Ground-state bootstrap of two planar rotors with nematic coupling

The angles φⱼ have period 2π, and nⱼ = −i ∂/∂φⱼ has no cut-off. H = 2n₁² + n₂² + V, with
  V = −6 cos φ₁ + 1.5 cos(φ₁ − φ₂) − 3 cos(2φ₁ − 2φ₂).
Bound the ground energy E₀ on both sides.

Bounds, including derived ones, are rounded outwards (lower ones down, upper ones up). Gaps and growth factors come from the printed numbers.

The ground state is invariant under (φ₁, φ₂) → (−φ₁, −φ₂). For an angle θ, write i[H, θ] = 2κm with [θ, m] = i, and V′ = i[m, V]. The stationarity of m sin tθ is the recursion 2κt⟨m cos tθ m⟩ = ⟨V′ sin tθ⟩ − ½κt³⟨cos tθ⟩. For instance, at t = 1:
  θ = 2φ₁ − 2φ₂: κ = 12, m = (2n₁ − n₂)/6, V′ = 2 sin φ₁ − 0.75 sin(φ₁ − φ₂) + 3 sin(2φ₁ − 2φ₂)
    ⟨m cos θ m⟩ = (12 − 3⟨cos(φ₁ − φ₂)⟩ + 8⟨cos(φ₁ − 2φ₂)⟩ − 48⟨cos(2φ₁ − 2φ₂)⟩ − 8⟨cos(3φ₁ − 2φ₂)⟩ + 3⟨cos(3φ₁ − 3φ₂)⟩ − 12⟨cos(4φ₁ − 4φ₂)⟩)/192
  θ = φ₁: κ = 2, m = n₁, V′ = 6 sin φ₁ − 1.5 sin(φ₁ − φ₂) + 6 sin(2φ₁ − 2φ₂)
    ⟨m cos θ m⟩ = (12 − 4⟨cos φ₁⟩ − 3⟨cos φ₂⟩ − 12⟨cos 2φ₁⟩ + 3⟨cos(2φ₁ − φ₂)⟩ + 12⟨cos(φ₁ − 2φ₂)⟩ − 12⟨cos(3φ₁ − 2φ₂)⟩)/16
  θ = φ₁ − φ₂: κ = 3, m = (2n₁ − n₂)/3, V′ = 4 sin φ₁ − 1.5 sin(φ₁ − φ₂) + 6 sin(2φ₁ − 2φ₂)
    ⟨m cos θ m⟩ = (−3 + 8⟨cos φ₂⟩ + 6⟨cos(φ₁ − φ₂)⟩ − 8⟨cos(2φ₁ − φ₂)⟩ + 3⟨cos(2φ₁ − 2φ₂)⟩ − 12⟨cos(3φ₁ − 3φ₂)⟩)/24

For a real periodic F, H is the local energy ε = (H exp F)/exp F plus a positive form in the operators ∂ⱼ − ∂ⱼF. Take
  F = 0.8 cos φ₁ − 0.5 cos(φ₁ − φ₂) + 0.1 cos(2φ₁ − 2φ₂)
  ∂₁F = −0.8 sin φ₁ + 0.5 sin(φ₁ − φ₂) − 0.2 sin(2φ₁ − 2φ₂)
  ∂₂F = −0.5 sin(φ₁ − φ₂) + 0.2 sin(2φ₁ − 2φ₂)
  ε = −1.075 − 4.4 cos φ₁ + 0.8 cos φ₂ + 0.64 cos 2φ₁ + 0.3 cos(φ₁ − φ₂) − 0.8 cos(2φ₁ − φ₂) − 0.32 cos(φ₁ − 2φ₂) − 1.425 cos(2φ₁ − 2φ₂) + 0.32 cos(3φ₁ − 2φ₂) − 0.3 cos(3φ₁ − 3φ₂) + 0.06 cos(4φ₁ − 4φ₂)
A sum of squares proves ε ≥ −6.3, so E₀ ≥ −6.3. With more harmonics,
  F = 1.23 cos φ₁ − 0.71 cos φ₂ − 0.05 cos 2φ₁ − 0.37 cos(φ₁ − φ₂) + 0.03 cos(2φ₁ − φ₂) + 0.13 cos(2φ₁ − 2φ₂)
  ε = −2.08575 − 3.5012 cos φ₁ + 0.1732 cos φ₂ + 1.1342 cos 2φ₁ − 0.074 cos(φ₁ + φ₂) + 0.531 cos(φ₁ − φ₂) + 0.30405 cos 2φ₂ − 0.246 cos 3φ₁ − 0.4556 cos(2φ₁ − φ₂) − 0.3769 cos(φ₁ − 2φ₂) + 0.01 cos 4φ₁ + 0.2216 cos(3φ₁ − φ₂) − 1.25595 cos(2φ₁ − 2φ₂) − 0.012 cos(4φ₁ − φ₂) + 0.5841 cos(3φ₁ − 2φ₂) − 0.1846 cos(2φ₁ − 3φ₂) − 0.04795 cos(4φ₁ − 2φ₂) − 0.2886 cos(3φ₁ − 3φ₂) + 0.039 cos(4φ₁ − 3φ₂) + 0.1014 cos(4φ₁ − 4φ₂)
Now ε ≥ −5.56, so E₀ ≥ −5.56.

At level L, an operator O combines products of up to L of V's exponentials, and of up to L − 1 with one nⱼ. Every state has ⟨O†O⟩ ≥ 0, and the ground state is stationary and has ⟨O†[H, O]⟩ ≥ 0 too. The least and greatest ⟨H⟩ that they allow bound E₀, by exactly checked semidefinite duals. The gap is from the lower bound to the best trial energy, relative to the energy gained from V, −E₀ ≈ 5.08.

L | operators | lower, from ⟨O†O⟩ alone | lower | upper | gap | seconds
1 | 9 | −5.67 | −5.47 | none | 0.077 | 0.08
2 | 35 | −5.091 | −5.0838 | −1.25 | 9.6×10⁻⁴ | 0.4
3 | 85 | −5.0803 | −5.07906 | −4.05 | 2.4×10⁻⁵ | 7

Trial states give E₀ ≤ −4.72 (a product state) and E₀ ≤ −5.07894 (all |nⱼ| ≤ 15). With constraints left out at level 2:

restriction | lower | distance from the best trial energy grows by
no exponential multiplies an nⱼ | −5.125 | ×9.5
only multiples of one term's angle | −5.092 | ×2.7
no product of two exponentials | −5.104 | ×5.2
no new operator uses 2φ₁ − 2φ₂ | −5.109 | ×6.2
no new operator uses φ₁ | −5.19 | ×23

The constraints bound other means too. The last two columns are uncertified.

mean of | certified at level 2, with ⟨H⟩ ≤ the trial energy | an optimum of ⟨O†O⟩ ≥ 0 at level 1 | product state
cos(2φ₁ − 2φ₂) | [0.3945, 0.4021] | 0.50 | 0.26
cos(φ₁ − φ₂) | [−0.775, −0.748] | −0.60 | −0.70
cos φ₁ | [0.8198, 0.8235] | 0.82 | 0.85
n₁² | [0.760, 0.774] | 0.59 | 0.75
n₁n₂ | [−0.295, −0.279] | −0.19 | 0 within 10⁻⁴
n₂² | [0.633, 0.682] | 0.49 | 0.68

O = −sin φ₁ − sin(φ₁ − φ₂) − 0.2 sin(2φ₁ − 2φ₂) has zero mean, ⟨O[H, O]⟩ ≤ 0.756 and ⟨O²⟩ ≥ 0.234, so E₁ − E₀ ≤ 3.231 (diagonalization gives 2.007). Second-order perturbation theory gives −9.75, which is provably too low. The harmonic approximation min V + ½Σω, with min V ≈ −10.5 and ω ≈ 2.57, 9.92, gives −4.255, which is provably too high.